Choosing moments to bound the energy of 1,6-diphenylhexatriene in the Hubbard model

The molecule is C₁₈H₁₆, with the SMILES C(=CC=Cc1ccccc1)C=Cc1ccccc1. Its 18 carbons, numbered in that order, have one π orbital each, and the 19 bonds are 1–2–…–10, 11–12–…–18, 1–11, 5–10 and 13–18. The Hamiltonian is H = −t Σ hᵢⱼ + U Σ nᵢ↑nᵢ↓, where hᵢⱼ = Σσ (c†ᵢσ cⱼσ + h.c.) hops along a bond. Here t = 1 and U = 3, so energies are in units of t.

E₀ is the lowest energy of this finite lattice model with 18 π electrons. Which of 10 families of constraints raise a lower bound on it most cheaply?

Bounds are rounded outwards (lower ones down, upper ones up), and in the table of candidates, shares between 1.5% and 2% are rounded down. Unless stated otherwise, gaps and percentages come from the printed numbers.

The Hückel levels are ±2.170, ±2.144, ±1.784, ±1.481, ±1.218, ±1 (twice), ±0.858 and ±0.311, so 18 free electrons close a shell below a gap of 0.622, at a total of −23.93. With the interaction, the best determinant found, which breaks spin symmetry with |n↑ − n↓| up to 0.65, gives E₀ ≤ −11.2765, and a matrix-product state of bond dimension 200 gives E₀ ≤ −13.2935. Their difference, 2.0170, serves as the correlation energy.

A ground state makes the matrix ⟨A†B⟩ positive semidefinite for A, B in any list of operators, and has ⟨A†(Σnᵢ − 18)⟩ = 0, so the least ⟨H⟩ under these conditions is a lower bound. The first list has 1, cᵢσ, nᵢ, nᵢ↑nᵢ↓, cᵢ↑cᵢ↓, the spins Sᵢ and their adjoints. Averaging over spin rotations, particle–hole conjugation and the eight permutations of the atoms that preserve H leaves 244 unknown moments, and the bound is −23.9341, which up to rounding is no better than dropping the interaction. No state has the optimal moments found. They make atom 5 empty, single and double with probabilities p₀ = 0.000, p₁ = 1.000 and p₂ = 0.000, for which Cauchy–Schwarz limits √(⟨h₄₅⟩² + ⟨h₅₆⟩² + ⟨h₅,₁₀⟩²) to √(8p₁)(√p₀ + √p₂) = 0.00, yet they have √(0.899² + 1.188² + 1.188²) = 1.91.

At atom 5 the equations of motion are
  [c₅↑, H] = −c₄↑ − c₆↑ − c₁₀↑ + 3n₅↓c₅↑,
  [n₅↓c₅↑, H] = 3n₅↓c₅↑ − (n₅↓c₄↑ − S⁻₅c₄↓ + c†₄↓c₅↑c₅↓) − (n₅↓c₆↑ − S⁻₅c₆↓ + c†₆↓c₅↑c₅↓) − (n₅↓c₁₀↑ − S⁻₅c₁₀↓ + c†₁₀↓c₅↑c₅↓).
They suggest some of these 10 candidates, each taken together with adjoints, spin-rotated images and i ↔ j:
- Hubbard operators: nᵢ↓cᵢ↑ on the 18 atoms
- bond hops: c†ᵢσ cⱼσ′ on the 19 bonds
- spin-dressed electrons: Sᶻᵢcⱼ↑ + S⁻ᵢcⱼ↓ on the 19 bonds
- charge-dressed electrons: nᵢcⱼ↑ on the 19 bonds
- pair-dressed holes: c†ⱼ↓cᵢ↑cᵢ↓ on the 19 bonds
- spin twists: Sᵢ×Sⱼ on the 19 bonds
- distant spin dressings: Sᶻᵢcₖ↑ + S⁻ᵢcₖ↓ on the 22 pairs i, k two bonds apart
- distant pairs: cᵢσ cₖσ′ on the 22 pairs i, k two bonds apart
- three-site density matrices: ρ ⪰ 0 on the 22 connected triples
- stationarity conditions: ⟨[H, A†B]⟩ = 0, true of any eigenstate, for A and B of the form cᵢ↑ or nᵢ↓cᵢ↑

Each round tries every candidate left. The table gives the share of the remaining gap that it closes, and in brackets the moments that it adds. Of those that close at least 2% and a third of the round's largest share, the best per added moment is kept. A row ends when its family is kept. We stop after six rounds. Figures for sets whose bounds aren't printed use unrounded values.

candidate | round 1 | round 2 | round 3 | round 4 | round 5 | round 6
Hubbard operators | 88% (73)
bond hops | 84% (268) | 0% (268) | 8% (260) | 2% (246) | 1.9% (238) | 1% (230)
spin-dressed electrons | 0% (178) | 52% (255)
charge-dressed electrons | 58% (178) | 21% (255) | 3% (401) | 6% (549)
pair-dressed holes | 48% (165) | 8% (249) | 1.6% (409) | 3% (557) | 30% (695) | 30% (659)
spin twists | 0% (48) | 0% (48) | 8% (48) | 1% (48) | 1% (48) | 1% (40)
distant spin dressings | 0% (204) | 25% (296) | 34% (474)
distant pairs | 0% (237) | 0% (223) | 6% (223) | 0% (212) | 0% (212) | 0% (204)
three-site density matrices | 73% (269) | 15% (248) | 15% (212) | 2% (198) | 14% (162)
stationarity conditions | 0% (93) | 0% (67) | 1% (67) | <0.1% (67) | <0.1% (67) | 1% (59)

round | added | moments | largest block | seconds for the kept set | E₀ ≥ | gap/correlation energy
1 | Hubbard operators | 317 | 14 | 0.1 | −14.5907 | 64%
2 | spin-dressed electrons | 572 | 27 | 0.3 | −13.9133 | 31%
3 | distant spin dressings | 1046 | 41 | 1.0 | −13.7041 | 20%
4 | charge-dressed electrons | 1595 | 54 | 3.4 | −13.6788 | 19%
5 | three-site density matrices | 1757 | 54 | 6.0 | −13.6266 | 17%
6 | pair-dressed holes | 2416 | 67 | 10 | −13.5263 | 12%

The spin-dressed electrons work together with the Hubbard operators: they raise the bound by under 0.001 in round 1, but by 0.6774 in round 2. Once the Hubbard operators are in, the gain from bond hops falls from 8.933 to under 0.001. Leaving one family out of the final set multiplies its gap by 2.8 (Hubbard operators), 1.87 (spin-dressed electrons), 1.53 (distant spin dressings), 1.35 (charge-dressed electrons), 1.16 (three-site density matrices) and 1.43 (pair-dressed holes).

Here are some uncertified moments of the optima found, beside the symmetry-averaged trial state's. Spin correlations are left out where the energy needn't fix them yet.

moment | round 1 | round 2 | round 6 | trial state
⟨n₁↑n₁↓⟩ | 0.111 | 0.123 | 0.129 | 0.133
⟨n₃↑n₃↓⟩ | 0.115 | 0.125 | 0.131 | 0.136
⟨n₄↑n₄↓⟩ | 0.102 | 0.118 | 0.125 | 0.130
⟨n₅↑n₅↓⟩ | 0.138 | 0.148 | 0.157 | 0.162
⟨n₆↑n₆↓⟩ | 0.112 | 0.127 | 0.136 | 0.144
⟨n₇↑n₇↓⟩ | 0.122 | 0.131 | 0.139 | 0.145
⟨n₈↑n₈↓⟩ | 0.117 | 0.130 | 0.136 | 0.144
⟨h₁₂⟩ | 1.131 | 1.202 | 1.231 | 1.304
⟨h₁,₁₁⟩ | 1.084 | 1.005 | 0.963 | 0.876
⟨h₃₄⟩ | 1.174 | 1.239 | 1.267 | 1.346
⟨h₄₅⟩ | 0.933 | 0.872 | 0.850 | 0.752
⟨h₅₆⟩ | 1.017 | 1.036 | 1.048 | 1.086
⟨h₆₇⟩ | 1.187 | 1.186 | 1.191 | 1.191
⟨h₇₈⟩ | 1.139 | 1.140 | 1.137 | 1.159
⟨S₁·S₂⟩ | – | −0.380 | −0.370 | −0.383
⟨S₁·S₁₁⟩ | – | −0.279 | −0.234 | −0.176
⟨S₃·S₄⟩ | – | −0.396 | −0.382 | −0.404
⟨S₄·S₅⟩ | – | −0.218 | −0.171 | −0.116
⟨S₅·S₆⟩ | – | −0.276 | −0.234 | −0.237
⟨S₆·S₇⟩ | – | −0.343 | −0.314 | −0.293

With the multipliers checked in interval arithmetic, the families kept give −13.5263 ≤ E₀ ≤ −13.2935. For other values of U, here is the bracket with the first list and Hubbard operators, and the share of it that one more family closes.

U | 1 | 2 | 4 | 8 | 16
E₀ ≤ | −19.744 | −16.189 | −11.034 | −6.217 | −3.227
E₀ ≥ | −19.990 | −16.960 | −12.715 | −8.133 | −4.531
bond hops | 0% | 0% | 0% | 0% | 0%
spin-dressed electrons | 50% | 53% | 51% | 52% | 55%
charge-dressed electrons | 20% | 21% | 20% | 19% | 16%
pair-dressed holes | 9% | 8% | 7% | 5% | 2%
spin twists | 0% | 0% | 0% | 0% | 0%
distant spin dressings | 33% | 29% | 23% | 17% | 10%
distant pairs | 0% | 0% | 0% | 0% | 0%
three-site density matrices | 9% | 12% | 19% | 35% | 52%
stationarity conditions | 0% | 0% | 0% | 0% | 0%